Sturmian bounds for H₇⁶⁺ as a piece of the diamond lattice

Nuclei 1–7, each of charge 1, are fixed at (0,2,1), (1,1,0), (1,3,2), (2,0,1), (3,1,2), (3,3,0) and (4,2,1), in units of 1/√3. An electron in ℝ³, at distances r₁, …, r₇ from them, has H = −½Δ − 1/r₁ − … − 1/r₇ in atomic units. We enclose its ground energy E.

Bounds are rounded outwards (lower ones down, upper ones up), and the ratios Mv/v up for E's lower bound and down for its upper one. Gaps and percentages of −E come from the printed bounds.

The point group C₂ makes the sites within {1,7}, {2,5} and {3,6} equivalent. The table gives the distances Rᵢⱼ, the potential of the other charges Zⱼ, and ⟨H⟩ (rounded up) in each nucleus's own 1s orbital. Distances, overlaps and matrices are shown rounded, but used unrounded.
site | to 1 | to 2 | to 3 | to 4 | to 5 | to 6 | to 7 | Σ Zⱼ/Rᵢⱼ | 1s energy
1 | 0 | 1 | 1 | 1.63 | 1.91 | 1.91 | 2.31 | 4.09 | −3.90
2 | 1 | 0 | 1.63 | 1 | 1.63 | 1.63 | 1.91 | 4.36 | −4.10
3 | 1 | 1.63 | 0 | 1.91 | 1.63 | 1.63 | 1.91 | 3.88 | −3.86
4 | 1.63 | 1 | 1.91 | 0 | 1 | 1.91 | 1.63 | 4.27 | −4.03
Site 2 gives E ≤ −4.10, and merging all 7 units of charge gives E ≥ −24.5.

In the inner product of −½Δ + k²/2, k/rᵢ = Σₙ Pᵢₙ/n, where Pᵢₙ projects on the n² Sturmians of shell n about site i (hydrogen orbitals, all with exponent k). So H ≥ −k²/2 exactly when K = Σ ZᵢPᵢₙ/n is at most k (Birman–Schwinger). Past shell N, replacing 1/n by 1/(N+1) raises K and gives a lower bound on E, while replacing it by 0 gives an upper bound. As Σₙ Pᵢₙ = 1, either leaves a finite matrix.

For N = 1, K ≤ 3.5 + ½Σ ZᵢPᵢ₁, and that sum's nonzero eigenvalues are those of Mᵢⱼ = S(Rᵢⱼ)Zⱼ, with the overlap S(R) = (1+kR)e^(−kR). For a positive v, the top one lies between the least and greatest (Mv)ᵢ/vᵢ (Collatz–Wielandt). At k = 4.15, S(1) = 0.081, S(1.63) = 0.0089, S(1.91) = 0.0032 and S(2.31) = 0.00073. Here are M, with its columns summed over equivalent sites, and a v:
M | 1,7 | 2,5 | 3,6 | 4 | v | Mv/v
1 | 1.001 | 0.084 | 0.084 | 0.009 | 1 | 1.179
2 | 0.084 | 1.009 | 0.018 | 0.081 | 1 | 1.193
3 | 0.084 | 0.018 | 1.009 | 0.003 | 1 | 1.115
4 | 0.018 | 0.162 | 0.006 | 1 | 1 | 1.187
So K ≤ 3.5 + 1.193/2 ≤ 4.15, and E ≥ −8.61125.
For the upper bound, K ≥ Σ ZᵢPᵢ₁. At k = 2.1, S(1) = 0.380, S(1.63) = 0.144, S(1.91) = 0.090 and S(2.31) = 0.046. Here are M, with its columns summed over equivalent sites, and a v:
M | 1,7 | 2,5 | 3,6 | 4 | v | Mv/v
1 | 1.046 | 0.470 | 0.470 | 0.144 | 6 | 2.152
2 | 0.470 | 1.144 | 0.287 | 0.380 | 7 | 2.130
3 | 0.470 | 0.287 | 1.144 | 0.090 | 5 | 2.235
4 | 0.287 | 0.759 | 0.180 | 1 | 7 | 2.133
So K reaches 2.130 ≥ 2.1, and E ≤ −2.205.

More shells, with k tuned, give these bounds in interval arithmetic. Only functions invariant under C₂ are needed, as the ground state is positive.
N | functions | tail 7/(N+1) | lower | upper | gap/(−E) | time
1 | 4 | 7/2 | −8.37 | −2.26 | 117% | 50 ms
2 | 18 | 7/3 | −5.75 | −3.69 | 39% | 30 ms
3 | 50 | 7/4 | −5.33 | −4.73 | 11% | 40 ms
4 | 106 | 7/5 | −5.27 | −5.13 | 2.7% | 50 ms
6 | 320 | 1 | −5.240 | −5.212 | 0.54% | 0.2 s
8 | 716 | 7/9 | −5.235 | −5.223 | 0.23% | 1.1 s
11 | 1774 | 7/12 | −5.2322 | −5.2277 | 0.086% | 6.1 s
From N = 6 to 11 the gap falls like N^−3.0. The upper bound passes site 2's −4.10 by N = 3. An uncertified Ritz calculation in 337 Gaussians gives −5.2304.

A cut only misprices the weight beyond it. Here, uncertified, are the N = 11 trial state's weights ⟨Pᵢₙ⟩ in percent, the Gaussians' ⟨1/rᵢ⟩ = −∂E/∂Zᵢ, and the same derivative of the N = 2 lower bound.
site | n=1 | 2 | 3 | 4 | 5 | n>5 | ⟨1/rᵢ⟩ | at N=2
1 | 12.0 | 27.8 | 33.0 | 18.8 | 5.3 | 3.1 | 0.852 | 1.17
2 | 20.8 | 36.7 | 29.3 | 9.9 | 1.6 | 1.7 | 1.03 | 1.31
3 | 9.2 | 25.7 | 36.6 | 22.1 | 3.7 | 2.7 | 0.809 | 1.04
4 | 19.9 | 37.4 | 30.7 | 9.2 | 1.3 | 1.5 | 1.02 | 1.33
So ⟨−½Δ⟩ ≈ −5.230 + 2×0.852 + 2×1.03 + 2×0.809 + 1.02 ≈ 1.2. Cutting only some sites from 8 shells to 2 drops the lower bound from −5.235 to −5.374 for {3,6} (2.7% of −E), −5.363 for {1,7} (2.4%), −5.299 for {2,5} (1.2%) and −5.264 for {4} (0.55%).

Taking one nucleus away, with the others fixed, releases its repulsion less the rise in E:
removed | N | new E | repulsion lost | net energy released
1 | 9 | [−4.5013, −4.4945] | [4.0898, 4.0899] | [3.352, 3.364]
2 | 7 | [−4.364, −4.347] | [4.3593, 4.3594] | [3.474, 3.496]
3 | 7 | [−4.510, −4.494] | [3.8815, 3.8816] | [3.143, 3.164]
4 | 15 | [−4.3562, −4.3542] | [4.2692, 4.2693] | [3.3912, 3.3978]
Losing nucleus 2 provably releases most among these.